Stability against breakup of α K⁺ K⁻ μ⁻

Four point charges move in continuous three-dimensional space, with H = Σ pᵢ²/2mᵢ + Σᵢ<ⱼ qᵢqⱼ/rᵢⱼ and ħ = 1. Particles 1 to 4 are α, K⁺, K⁻, μ⁻, with charges +2, +1, −1, −1 and masses 35.28, 4.672, 4.672, 1 in muon masses, so that energies are in muonic hartree. Only Coulomb forces act, and nothing decays. E is the bottom of the spectrum, at zero total momentum. Labels such as 13 name groups of particles. Is there a bound state, and by how much?

All bounds are rounded outwards (lower ones down, upper ones up). Percentages come from the printed numbers and, except the first trial function's, are rounded down.

By the HVZ theorem the continuum starts at the lowest breakup into two fragments. A trial energy proves binding only against lower bounds on those. A fragment with no attraction counts as 0, and a pair with attraction −g/r and ν = 1/mᵢ + 1/mⱼ has −g²/(2ν). Triples are bounded below by a verified local energy (Barta) or by their pairs. Upper bounds come from Gaussians or from their own breakups. Rounded outwards:
13 (α K⁻): g = 2, ν = 1/35.28 + 1/4.672, energy [−8.2514, −8.2513]
14 (α μ⁻): g = 2, ν = 1/35.28 + 1, energy [−1.9449, −1.9448]
23 (K⁺ K⁻): g = 1, ν = 1/4.672 + 1/4.672, energy −1.168
24 (K⁺ μ⁻): g = 1, ν = 1/4.672 + 1, energy [−0.4119, −0.4118]
123 (α K⁺ K⁻): [−8.2659, −8.2513], not shown to be below its pair 13
124 (α K⁺ μ⁻): [−1.9478, −1.9448], not shown to be below its pair 14
134 (α K⁻ μ⁻): [−8.7852, −8.7665], at least 6.2% below its pair 13
234 (K⁺ K⁻ μ⁻): [−1.1696, −1.1680], not shown to be below its pair 23

The breakups are:
fragments | their charges | energy
134 + 2 | 0, +1 | [−8.7852, −8.7665]
13 + 24 | +1, 0 | [−8.6633, −8.6631]
123 + 4 | +2, −1 | [−8.2659, −8.2513]
14 + 23 | +1, 0 | [−3.1129, −3.1128]
124 + 3 | +2, −1 | [−1.9478, −1.9448]
234 + 1 | −1, +2 | [−1.1696, −1.1680]
12 + 34 | +3, −2 | 0
The lowest is 134 + 2.

A first trial function is exp(−Σ aᵢⱼrᵢⱼ²), with a₁₃ = 19, a₁₄ = 0.28, a₂₃ = 0.010, a₂₄ = 0.0013 and the rest zero. Its kinetic energy is (3/2)Σaν ≈ (3/2)(19 × 0.2424 + 0.28 × 1.028 + 0.010 × 0.4281 + 0.0013 × 1.214) ≈ 7.35. Each ⟨1/r⟩ is √(8/(πΩ)), where Ω is the pair's resistance in a network of conductances aᵢⱼ: Ω₁₂ = 88.58, Ω₁₃ = 0.05263, Ω₁₄ = 3.557, Ω₂₃ = 88.54, Ω₂₄ = 91.32, Ω₃₄ = 3.609. The potential energy is 2 × 0.1696 − 2 × 6.956 − 2 × 0.8461 − 0.1696 − 0.1670 + 0.8400 ≈ −14.76. The total, about −7.41, is 16% short of −8.7852.

Sums of such Gaussians, with every aᵢⱼ locally optimized as a random search adds terms, under a growing cap on their widths, give in ball arithmetic the upper bounds U. Margins are relative, and rounded down.
Gaussians | U | margin below −8.7852 | below −8.7665 (no proof) | seconds
1 | −7.42 | −15.6% | −15.4% | 0.2
3 | −8.62 | −1.89% | −1.68% | 0.6
8 | −8.74 | −0.515% | −0.303% | 1.6
20 | −8.7652 | −0.228% | −0.0149% | 3.4
60 | −8.7665 | −0.213% | 0% | 7.1
200 | −8.7771 | −0.0923% | 0.120% | 23

The best U is 0.011 below the fragments' own upper bound, but two upper bounds prove nothing. Binding stays unproved until 134 + 2 can be shown to lie above −8.7771. A separate splitting of H into triples gives E ≥ −8.843, so the binding energy is at most 0.0765.

In the last trial state (⟨1/r⟩ is rounded so as to raise the energy, and ⟨r⟩ is uncertified):
pairs | qᵢqⱼ | ⟨1/r⟩ | ⟨r⟩ | ⟨r⟩ of the pair alone
12 | +2 | 0.31031 | 3.98 | –
13 | −2 | 8.2268 | 0.183 | 0.182
14 | −2 | 0.94983 | 1.68 | 0.771
23 | −1 | 0.31041 | 3.99 | 0.642
24 | −1 | 0.42774 | 3.74 | 1.82
34 | +1 | 0.91661 | 1.69 | –